Ground-state bootstrap of a triangle of quartic oscillators with a tail

On the whole of ℝ⁴, with ħ = 1, H = 0.5p_x² + 0.125p_y² + 0.5p_z² + 0.5p_w² + V and
  V = (x² + y² + z² + w²) + 0.25(x⁴ + y⁴ + z⁴ + w⁴) + 0.1[(x − y)⁴ + (x − z)⁴ + (y − z)⁴] + 0.25(z − w)².
Bound the ground energy E₀ on both sides.

Bounds, including derived ones, are rounded outwards (lower ones down, upper ones up). Widths, growth factors and percentages come from the printed numbers, and keep two significant digits.

Expanded, V = 0.45x⁴ − 0.4x³y − 0.4x³z + 0.6x²y² + 0.6x²z² − 0.4xy³ − 0.4xz³ + 0.45y⁴ − 0.4y³z + 0.6y²z² − 0.4yz³ + 0.45z⁴ + 0.25w⁴ + x² + y² + 1.25z² − 0.5zw + 1.25w². The ground state is invariant under (x, y, z, w) → (−x, −y, −z, −w). The partial derivatives of V are
  V_x = 1.8x³ − 1.2x²y − 1.2x²z + 1.2xy² + 1.2xz² − 0.4y³ − 0.4z³ + 2x
  V_y = −0.4x³ + 1.2x²y − 1.2xy² + 1.8y³ − 1.2y²z + 1.2yz² − 0.4z³ + 2y
  V_z = −0.4x³ + 1.2x²z − 1.2xz² − 0.4y³ + 1.2y²z − 1.2yz² + 1.8z³ + 2.5z − 0.5w
  V_w = w³ − 0.5z + 2.5w
Stationarity, ⟨[H, O]⟩ = 0, gives
  O = xp_x: ⟨p_x²⟩ = 1.8⟨x⁴⟩ − 1.2⟨x³y⟩ − 1.2⟨x³z⟩ + 1.2⟨x²y²⟩ + 1.2⟨x²z²⟩ − 0.4⟨xy³⟩ − 0.4⟨xz³⟩ + 2⟨x²⟩
  O = yp_y: ⟨p_y²⟩ = −1.6⟨x³y⟩ + 4.8⟨x²y²⟩ − 4.8⟨xy³⟩ + 7.2⟨y⁴⟩ − 4.8⟨y³z⟩ + 4.8⟨y²z²⟩ − 1.6⟨yz³⟩ + 8⟨y²⟩
  O = zp_z: ⟨p_z²⟩ = −0.4⟨x³z⟩ + 1.2⟨x²z²⟩ − 1.2⟨xz³⟩ − 0.4⟨y³z⟩ + 1.2⟨y²z²⟩ − 1.2⟨yz³⟩ + 1.8⟨z⁴⟩ + 2.5⟨z²⟩ − 0.5⟨zw⟩
  O = wp_w: ⟨p_w²⟩ = ⟨w⁴⟩ − 0.5⟨zw⟩ + 2.5⟨w²⟩
  O = 0.25xp_y − yp_x: −0.1⟨x⁴⟩ − 1.5⟨x³y⟩ + 0.9⟨x²y²⟩ + 1.2⟨x²yz⟩ − 0.75⟨xy³⟩ − 0.3⟨xy²z⟩ − 0.9⟨xyz²⟩ − 0.1⟨xz³⟩ + 0.4⟨y⁴⟩ + 0.4⟨yz³⟩ − 1.5⟨xy⟩ = 0
  O = xp_z − zp_x: −0.4⟨x⁴⟩ − 0.6⟨x³z⟩ + 1.2⟨x²yz⟩ − 0.4⟨xy³⟩ − 1.2⟨xyz²⟩ + 0.6⟨xz³⟩ + 0.4⟨y³z⟩ + 0.4⟨z⁴⟩ + 0.5⟨xz⟩ − 0.5⟨xw⟩ = 0
So E₀ = ⟨ε⟩, with ε = 1.35x⁴ − 1.2x³y − 1.2x³z + 1.8x²y² + 1.8x²z² − 1.2xy³ − 1.2xz³ + 1.35y⁴ − 1.2y³z + 1.8y²z² − 1.2yz³ + 1.35z⁴ + 0.75w⁴ + 2x² + 2y² + 2.5z² − zw + 2.5w².

Every state has ⟨O†O⟩ ≥ 0, and the ground state also has ⟨O†[H, O]⟩ ≥ 0, as O cannot lower its energy. For O = ∂_x + W, with a polynomial W, these are ⟨P⟩ ≥ 0 and ⟨N⟩ ≥ 0, where
  P = xV_x + W² − W_x, N = ½V_xx − 2WV_x + 0.5W_x² + 0.125W_y² + 0.5W_z² + 0.5W_w², and likewise in the other variables, with their own ⟨p²⟩ from above as the first term of P.

From below:
  O = ∂_x + 1.7x − 0.09y − 0.07z: P₁ = 1.8x⁴ − 1.2x³y − 1.2x³z + 1.2x²y² + 1.2x²z² − 0.4xy³ − 0.4xz³ + 4.89x² − 0.306xy − 0.238xz + 0.0081y² + 0.0126yz + 0.0049z² − 1.7
  O = ∂_y − 0.09x + 3.3y − 0.08z: P₂ = −1.6x³y + 4.8x²y² − 4.8xy³ + 7.2y⁴ − 4.8y³z + 4.8y²z² − 1.6yz³ + 0.0081x² − 0.594xy + 0.0144xz + 18.89y² − 0.528yz + 0.0064z² − 3.3
  O = ∂_z − 0.07x − 0.08y + 1.8z − 0.14w: P₃ = −0.4x³z + 1.2x²z² − 1.2xz³ − 0.4y³z + 1.2y²z² − 1.2yz³ + 1.8z⁴ + 0.0049x² + 0.0112xy − 0.252xz + 0.0196xw + 0.0064y² − 0.288yz + 0.0224yw + 5.74z² − 1.004zw + 0.0196w² − 1.8
  O = ∂_w − 0.14z + 1.7w: P₄ = w⁴ + 0.0196z² − 0.976zw + 5.39w² − 1.7
  ε − 0.5P₁ − 0.125P₂ − 0.5P₃ − 0.5P₄ = 0.45x⁴ − 0.4x³y − 0.4x³z + 0.6x²y² + 0.6x²z² − 0.4xy³ − 0.4xz³ + 0.45y⁴ − 0.4y³z + 0.6y²z² − 0.4yz³ + 0.45z⁴ + 0.25w⁴ − 0.4484625x² + 0.22165xy + 0.2432xz − 0.0098xw − 0.3685y² + 0.2037yz − 0.0112yw − 0.38305z² − 0.01zw − 0.2048w² + 3.0125
This is 2.82 plus a sum of squares, whose exact Gram matrix has size 11.
Hence E₀ ≥ 2.82.

From above:
  O = ∂_x + 2.1x − 0.1y − 0.1z: N₅ = −7.56x⁴ + 5.4x³y + 5.4x³z − 5.28x²y² − 0.48x²yz − 5.28x²z² + 1.92xy³ + 0.24xy²z + 0.24xyz² + 1.92xz³ − 0.08y⁴ − 0.08y³z − 0.08yz³ − 0.08z⁴ − 5.7x² − 0.8xy − 0.8xz + 0.6y² + 0.6z² + 3.21125
  O = ∂_y − 0.1x + 3.8y − 0.1z: N₆ = −0.08x⁴ + 3.28x³y − 0.08x³z − 9.36x²y² + 0.24x²yz + 9.48xy³ − 0.48xy²z + 0.24xyz² − 0.08xz³ − 13.68y⁴ + 9.48y³z − 9.36y²z² + 3.28yz³ − 0.08z⁴ + 0.6x² − 0.8xy − 12.5y² − 0.8yz + 0.6z² + 2.815
  O = ∂_z − 0.1x − 0.1y + 2.2z: N₇ = −0.08x⁴ − 0.08x³y + 2x³z + 0.24x²yz − 5.52x²z² − 0.08xy³ + 0.24xy²z − 0.48xyz² + 5.64xz³ − 0.08y⁴ + 2y³z − 5.52y²z² + 5.64yz³ − 7.92z⁴ + 0.6x² − 0.7xz − 0.1xw + 0.6y² − 0.7yz − 0.1yw − 8.3z² + 2.2zw + 3.67625
  O = ∂_w + 1.9w: N₈ = −3.8w⁴ + 1.9zw − 8w² + 3.055
  −ε − 0.27N₅ − 0.14N₆ − 0.26N₇ − 0.29N₈ = 0.7232x⁴ − 0.6964x³y − 0.7668x³z + 0.936x²y² + 0.0336x²yz + 1.0608x²z² − 0.6248xy³ − 0.06xy²z + 0.0264xyz² − 0.7736xz³ + 0.6076y⁴ − 0.6256y³z + 0.9456y²z² − 0.704yz³ + 0.742z⁴ + 0.352w⁴ − 0.701x² + 0.328xy + 0.398xz + 0.026xw − 0.568y² + 0.294yz + 0.026yw − 0.588z² − 0.123zw − 0.18w² − 3.1029125
This is −3.39 plus a sum of squares, whose exact Gram matrix has size 11.
Hence E₀ ≤ 3.39.

Give weight 1 to x, y, z and w and weight 2 to each momentum. Both conditions, for all O up to a total weight, and stationarity, for products of two such O, form a semidefinite program in the moments. Its least and greatest ⟨H⟩ bound E₀, and its duals are checked exactly. The width between the bounds is relative to the zero-point energy, E₀ − min V ≈ 3.03.

constraints | free moments | lower | upper | width | seconds
⟨V⟩ with position moments only | 45 | 0 | none | — | 0.03
weight 2, without ⟨O†[H, O]⟩ ≥ 0 | 39 | 2.84 | none | — | 0.05
weight 2 (19 operators) | 39 | 2.84 | 3.31 | 0.16 | 0.07
weight 3 (55 operators) | 143 | 3.03202 | 3.0422 | 0.0034 | 2

Trial states give E₀ ≤ 3.050 (Hartree product) and E₀ ≤ 3.03253 (15 oscillator states a variable). The bootstrap's upper bound passes the first at weight 3.

With constraints left out at weight 3, each bound's distance from the opposite end of the best interval, [3.03202, 3.03253], grows by the factor in brackets:

restriction | lower | upper
no O above weight 2 mixes variables | 3.021 (×23) | 3.052 (×2.0)
no O above weight 2 mixes three variables | 3.03202 (×1.0) | 3.0422 (×1.0)
⟨O†O⟩ only to weight 2 | 2.84 (×380) | 3.31 (×27)
no O of weight 3 acts on x | 2.962 (×140) | 3.127 (×9.3)
no O of weight 3 acts on z | 2.969 (×120) | 3.108 (×7.5)

The same constraints bound other means. The further columns are uncertified.

mean of | certified at weight 3 | a loose optimum at weight 2, without ⟨O†[H, O]⟩ ≥ 0 | Hartree product state
x² | [0.2601, 0.2632] | 0.29 | 0.26
y² | [0.13966, 0.14063] | 0.15 | 0.14
z² | [0.2473, 0.2497] | 0.28 | 0.24
w² | [0.2760, 0.2776] | 0.30 | 0.28
xy | [0.0119, 0.0133] | 0.0081 | 0 within 10⁻⁴
zw | [0.0173, 0.0186] | 0.024 | 0 within 10⁻⁴
yw | [0.00102, 0.00185] | 0.0011 | 0 within 10⁻⁴
x⁴ | [0.1972, 0.2037] | 0.10 | 0.19
p_x² | [0.9641, 0.9711] | 0.85 | 0.97

O = 0.04x + y + 0.04z + 0.01w has zero mean, ⟨O[H, O]⟩ ≤ 0.1267 and ⟨O²⟩ ≥ 0.1425, so E₁ − E₀ ≤ 0.890 (diagonalization gives 0.884). A Gaussian with variances 0.26, 0.14, 0.24 and 0.27 gives E₀ ≤ 3.0549, above the best upper bound by 0.74% of the zero-point energy. The harmonic approximation min V + ½Σω, with min V ≈ 0 and ω ≈ 0.71, 1.41, 1.41, 1.73, gives 2.63, which is provably too low.